Anticommuting sets for a compass model in a field on an infinite decorated chain of three sites per cell

Each site has a spin ½ with Pauli matrices X, Y, Z, and a string is a product of these. H is the sum of h over all shifts of the site numbers by multiples of 3. Enclose the ground-state energy per cell, e₀, for
  (a) h = −3X₁X₃ − 3Z₂Z₃ − 2X₂X₅ − Y₁ − Y₂ − Y₃
  (b) h = −Z₁Z₃ − X₂X₃ − Z₂Z₅ − Y₁ − Y₂ − Y₃
  (c) h = −2X₁X₃ − Z₂Z₃ − X₂X₅ − 2X₁ − X₂ − 2X₃ − Z₁ − 2Z₂ − Z₃

Bounds are rounded outwards (lower ones down, upper ones up). Percentages come from the rounded numbers as printed.

(a) Giving each term its own lowest eigenvalue, e₀ ≥ −11. After averaging the state over shifts, a string and its shifts have the same mean. These terms anticommute:
  X₁X₃ with Z₂Z₃, Y₁, Y₃
  Z₂Z₃ with X₂X₅, Y₂, Y₃
  X₂X₅ with Y₂, Z₅Z₆, Y₅
A sum Σ aP of mutually anticommuting strings squares to Σ a², so it is at least −√(Σ a²). Splitting the terms into such groups,
  −Y₂ − 2X₂X₅ ≥ −√(1 + 4) = −√5
  −3X₁X₃ − 3Z₂Z₃ − Y₃ ≥ −√(9 + 9 + 1) = −√19
  −Y₁ ≥ −1
and e₀ ≥ −1 − √5 − √19 ≥ −7.5950.

Putting a = ⟨P⟩ gives Σ⟨P⟩² ≤ 1 on any such set. These inequalities can be added with weights, even where the sets overlap. The weighted sets
  1 × {X₁X₃, Y₁}
  2 × {X₁X₃, Z₂Z₃, Y₃}
  2 × {Z₂Z₃, X₂X₅, Y₂}
add up to 3⟨X₁X₃⟩² + 4⟨Z₂Z₃⟩² + 2⟨X₂X₅⟩² + ⟨Y₁⟩² + 2⟨Y₂⟩² + 2⟨Y₃⟩² ≤ 5. By Cauchy–Schwarz, with each squared coupling divided by its coefficient in that sum,
  ⟨h⟩² ≤ 5·(9/3 + 9/4 + 4/2 + 1 + 1/2 + 1/2) = 185/4,
so e₀ ≥ −√185/2 ≥ −6.8008.

For an upper bound, take the state (unnormalized, with Z = 1 on ↑), repeated every three sites:
  −i|↑↑↑⟩ + (4 − i)|↑↑↓⟩ + 7|↑↓↓⟩ + (7 − 2i)|↓↑↑⟩ + (1 + 2i)|↓↑↓⟩ + 5|↓↓↑⟩ + 4i|↓↓↓⟩ on sites 1, 2 and 3, with ⟨Y₁⟩ = 44/83, ⟨X₂⟩ = 71/83, ⟨Y₂⟩ = 21/83, ⟨Y₃⟩ = 40/83, ⟨X₁X₃⟩ = 63/83, ⟨Z₂Z₃⟩ = 36/83
A term's mean is the product of its parts' means in the blocks. This gives ⟨h⟩ = −3·(63/83) − 3·(36/83) − 2·(71/83)·(71/83) − 44/83 − 21/83 − 40/83 ≤ −6.3068.

Hence −6.8008 ≤ e₀ ≤ −6.3068, a gap of 7.8% of the trial energy's depth below the spectrum's mean (at 0). A ring of 12 sites gives −6.401 (uncertified).

(b) Term by term, e₀ ≥ −6. These terms anticommute:
  Z₁Z₃ with X₂X₃, Y₁, Y₃
  X₂X₃ with Z₂Z₅, Y₂, Y₃
  Z₂Z₅ with Y₂, X₅X₆, Y₅
Grouping the terms,
  −Y₂ − X₂X₃ − Z₂Z₅ ≥ −√(1 + 1 + 1) = −√3
  −Z₁Z₃ − Y₃ ≥ −√(1 + 1) = −√2
  −Y₁ ≥ −1
and e₀ ≥ −1 − √2 − √3 ≥ −4.1463.

The weighted sets
  3 × {Z₁Z₃, Y₁}
  3 × {Z₁Z₃, X₂X₃, Y₃}
  4 × {X₂X₃, Z₂Z₅, Y₂}
add up to 6⟨Z₁Z₃⟩² + 7⟨X₂X₃⟩² + 4⟨Z₂Z₅⟩² + 3⟨Y₁⟩² + 4⟨Y₂⟩² + 3⟨Y₃⟩² ≤ 10. By Cauchy–Schwarz,
  ⟨h⟩² ≤ 10·(1/6 + 1/7 + 1/4 + 1/3 + 1/4 + 1/3) = 310/21,
so e₀ ≥ −3.8422.

For an upper bound, take the state, repeated every three sites:
  −i|↑↑↑⟩ + 2|↑↑↓⟩ + 7|↑↓↑⟩ + 4i|↑↓↓⟩ + 3i|↓↑↓⟩ + 5i|↓↓↑⟩ − 7|↓↓↓⟩ on sites 1, 2 and 3, with ⟨Y₁⟩ = 46/51, ⟨Y₂⟩ = 8/17, ⟨Z₂⟩ = −125/153, ⟨Y₃⟩ = 130/153, ⟨Z₁Z₃⟩ = 7/17, ⟨X₂X₃⟩ = 50/153
This gives ⟨h⟩ = −7/17 − 50/153 − (−125/153)·(−125/153) − 46/51 − 8/17 − 130/153 ≤ −3.6282.

Hence −3.8422 ≤ e₀ ≤ −3.6282, a gap of 5.9% of the trial energy's depth below the spectrum's mean (at 0). A ring of 12 sites gives −3.703.

(c) Term by term, e₀ ≥ −13. These terms anticommute:
  X₁X₃ with Z₂Z₃, Z₁, Z₃
  Z₂Z₃ with X₂X₅, X₂, X₃
  X₂X₅ with Z₂, Z₅Z₆, Z₅
  X₁ with Z₁
  X₂ with Z₂
  X₃ with Z₃
Grouping the terms,
  −2X₁ − Z₁ ≥ −√(4 + 1) = −√5
  −2Z₂ − X₂X₅ ≥ −√(4 + 1) = −√5
  −2X₃ − Z₃ ≥ −√(4 + 1) = −√5
  −2X₁X₃ − Z₂Z₃ ≥ −√(4 + 1) = −√5
  −X₂ ≥ −1
and e₀ ≥ −1 − 4√5 ≥ −9.9443.

The weighted sets
  3 × {X₁, Z₁}
  2 × {X₂, Z₂}
  3 × {X₃, Z₃}
  3 × {X₁X₃, Z₂Z₃}
  2 × {X₂X₅, Z₂}
add up to 3⟨X₁X₃⟩² + 3⟨Z₂Z₃⟩² + 2⟨X₂X₅⟩² + 3⟨X₁⟩² + 2⟨X₂⟩² + 3⟨X₃⟩² + 3⟨Z₁⟩² + 4⟨Z₂⟩² + 3⟨Z₃⟩² ≤ 13. By Cauchy–Schwarz,
  ⟨h⟩² ≤ 13·(4/3 + 1/3 + 1/2 + 4/3 + 1/2 + 4/3 + 1/3 + 4/4 + 1/3) = 91,
so e₀ ≥ −√91 ≥ −9.5394.

For an upper bound, take these blocks side by side, repeated every three sites:
  4|↑⟩ + 3|↓⟩ on site 1, with ⟨X₁⟩ = 24/25, ⟨Z₁⟩ = 7/25
  5|↑⟩ + 2|↓⟩ on site 2, with ⟨X₂⟩ = 20/29, ⟨Z₂⟩ = 21/29
  3|↑⟩ + 2|↓⟩ on site 3, with ⟨X₃⟩ = 12/13, ⟨Z₃⟩ = 5/13
This gives ⟨h⟩ = −2·(24/25)·(12/13) − (21/29)·(5/13) − (20/29)·(20/29) − 2·(24/25) − 20/29 − 2·(12/13) − 7/25 − 2·(21/29) − 5/13 ≤ −9.0951.

Hence −9.5394 ≤ e₀ ≤ −9.0951, a gap of 4.9% of the trial energy's depth below the spectrum's mean (at 0). A ring of 12 sites gives −9.155.